A one-dimensional cluster A₄B₂ with contact forces

The real line holds four bosons A of mass 1 and two bosons B of mass 4. H = Σpᵢ²/2mᵢ + Σgᵢⱼδ(xᵢ − xⱼ) over 15 pairs (ħ = 1), where g(AA) = −3, g(AB) = −2 and g(BB) = 1. Is A₄B₂ stable, and where is the bottom E of its spectrum?

Decimal bounds, including those on the margin of stability, are rounded outwards (lower ones down, upper ones up). Percentages come from the printed bounds.

A pair of reduced mass μ has the cusp exp(−κ|x|), with κ = −μg: κ(AA) = 3 × 1/2 = 3/2, κ(AB) = 2 × 4/5 = 8/5 and κ(BB) = −1 × 2 = −2. So A₂ is bound at −½ × 3/2 × 3 = −9/4 and AB is bound at −½ × 8/5 × 2 = −8/5.

Hall–Post: the internal kinetic energy is the sum of the pairs' relative ones with weights (mᵢ + mⱼ)/12, and each weight divides that pair's energy. Dropping the BB repulsion leaves E ≥ −6 × (9/4)/(1/6) − 8 × (8/5)/(5/12) = −2793/25 = −111.7200.

Barta: E is at least the least Hψ/ψ of any positive ψ. The product ψ of the 15 cusps cancels every δ, and decays in each gap at the rate a = Σκ of the pairs spanning it. With vᵢ = −∂ᵢ ln ψ/mᵢ, the nine orderings up to reflection have
ordering | a | v | Hψ/ψ = −Σ½mv² | probability
AAAABB | 77/10, 62/5, 141/10, 64/5, 22/5 | −77/10, −47/10, −17/10, 13/10, 21/10, 11/10 | −2711/50 | 0.0794
AAABAB | 77/10, 62/5, 141/10, 89/10, 22/5 | −77/10, −47/10, −17/10, 13/10, 9/2, 11/10 | −2903/50 | 0.1142
AAABBA | 77/10, 62/5, 141/10, 89/10, 77/10 | −77/10, −47/10, −17/10, 13/10, 3/10, 77/10 | −3767/50 | 0.0653
AABAAB | 77/10, 62/5, 52/5, 89/10, 22/5 | −77/10, −47/10, 1/2, 3/2, 9/2, 11/10 | −2743/50 | 0.1548
AABABA | 77/10, 62/5, 52/5, 89/10, 77/10 | −77/10, −47/10, 1/2, 3/2, 3/10, 77/10 | −3607/50 | 0.0885
AABBAA | 77/10, 62/5, 52/5, 62/5, 77/10 | −77/10, −47/10, 1/2, −1/2, 47/10, 77/10 | −4119/50 | 0.0318
ABAAAB | 77/10, 89/10, 52/5, 89/10, 22/5 | −77/10, −3/10, −3/2, 3/2, 9/2, 11/10 | −2231/50 | 0.2157
ABAABA | 77/10, 89/10, 52/5, 89/10, 77/10 | −77/10, −3/10, −3/2, 3/2, 3/10, 77/10 | −619/10 | 0.0616
BAAAAB | 22/5, 89/10, 52/5, 89/10, 22/5 | −11/10, −9/2, −3/2, 3/2, 9/2, 11/10 | −1367/50 | 0.1887
The least value, in AABBAA, proves E ≥ −4119/50 = −82.3800. The probabilities go as 1/Πa, halved for AABBAA, ABAABA and BAAAAB with no separate mirror image, and averaging with their unrounded values gives E ≤ −51.9442.

The v need not be a gradient. Squaring ∂ᵢ + mᵢvᵢ proves E ≥ −max Σ½mv² whenever the separation speeds of two neighbours, before and after their exchange, add up to at least −2g: 6 for AA, 4 for AB and −2 for BB. The optimum rounds to this, with v reversed and negated in mirror images.
ordering | v | Σ½mv²
AAAABB | −7.93, −4.93, −1.93, 1.07, 2.22, 1.22 | 58.8634
AAABAB | −7.8, −4.8, −1.8, 0.72, 3.57, 1.98 | 58.81005
AAABBA | −7.32, −4.32, −1.32, 1.37, 0.37, 5.96 | 58.782
AABAAB | −7.55, −4.55, −0.57, 0.91, 3.91, 2.38 | 58.8892
AABABA | −7.18, −4.18, −0.12, 1.19, 1.03, 6.56 | 58.88785
AABBAA | −6.66, −3.66, 0.5, −0.5, 3.66, 6.66 | 58.7512
ABAAAB | −7.29, −1.8, −1.78, 1.22, 4.22, 2.7 | 58.86465
ABAABA | −6.96, −1.44, −1.5, 1.5, 1.44, 6.96 | 58.986
BAAAAB | −3.01, −4.5, −1.5, 1.5, 4.5, 3.01 | 58.7404
In AABABA, for instance, AA has 2 × 3 = 6, AB has 4.06 − 0.06 = 4 with ABAABA, BA has 1.31 + 2.69 = 4 with AAABBA, AB has −0.16 + 4.16 = 4 with AABBAA and BA has 5.53 − 1.53 = 4 with AABAAB. Hence E ≥ −58.986.

For an upper bound, let the rate in a gap depend freely on the two groups that it separates: a = 7.2 for A–A₃B₂, 7.9 for B–A₄B, 12 for A₂–A₂B₂, 11.6 for AB–A₃B, 13.9 for B₂–A₄, 14.2 for A₃–AB₂ and 12.9 for A₂B–A₂B.
ordering | probability, rounded to sum to 1 | v | Σ½mv² | contacts Σga
AAAABB | 0.1029 | −7.2, −4.8, −2.2, 0.3, 1.5, 1.975 | 52.21 | −21.6 − 36 − 42.6 − 27.8 + 7.9 = −120.1
AAABAB | 0.1234 | −7.2, −4.8, −2.2, 0.65, 3.7, 1.975 | 55.35 | −21.6 − 36 − 28.4 − 23.2 − 15.8 = −125
AAABBA | 0.1353 | −7.2, −4.8, −2.2, 0.65, 1.1, 7.2 | 69.05 | −21.6 − 36 − 28.4 + 11.6 − 14.4 = −88.8
AABAAB | 0.1358 | −7.2, −4.8, −0.225, 1.3, 3.7, 1.975 | 53.03 | −21.6 − 24 − 25.8 − 34.8 − 15.8 = −122
AABABA | 0.1490 | −7.2, −4.8, −0.225, 1.3, 1.1, 7.2 | 66.73 | −21.6 − 24 − 25.8 − 23.2 − 14.4 = −109
AABBAA | 0.0720 | −7.2, −4.8, −0.225, 0.225, 4.8, 7.2 | 75.08 | −21.6 − 24 + 12.9 − 24 − 21.6 = −78.3
ABAAAB | 0.1405 | −7.2, −1.1, −1.3, 1.3, 3.7, 1.975 | 44.68 | −14.4 − 23.2 − 38.7 − 34.8 − 15.8 = −126.9
ABAABA | 0.0771 | −7.2, −1.1, −1.3, 1.3, 1.1, 7.2 | 58.37 | −14.4 − 23.2 − 38.7 − 23.2 − 14.4 = −113.9
BAAAAB | 0.0640 | −1.975, −3.7, −1.3, 1.3, 3.7, 1.975 | 30.98 | −15.8 − 34.8 − 38.7 − 34.8 − 15.8 = −139.9
The unrounded entries give E ≤ −56.9519, and sums of 3, 8 and 24 such functions, which lack in–out correlation between identical particles, give −57.3843, −57.5047 and −57.6505 (1.2 s).

Against E ≤ −57.6505, relative gaps are 94% for Hall–Post, 43% for Barta and 2.1% for the unrounded v, whose bound is −58.8468 (30 ms). Dropping the BB repulsion lowers that to −61.877. Uncertified, the optimum's multipliers (and the trial state) give probability 0.179 (0.158) to AABABA, 0.164 (0.139) to AAABBA and 0.124 (0.136) to AABAAB, the trial state's three likeliest orderings, while ⟨δ⟩ is 3.39 (3.34) for AA, 3.69 (3.61) for AB and 2.49 (2.97) for BB.

The same bound on the fragments gives thresholds of at least −40.6001 for B + A₄B, at least −30.4959 for A + A₃B₂, −45/2 for B₂ + A₄, at least −21.2504 for AB + A₃B, at least −15.1291 for A₂ + A₂B₂, at least −14.8014 for A₂B + A₂B and at least −12.6942 for A₃ + AB₂. So A₄B₂ is stable, by at least 17.0504, or about 30% of |E|.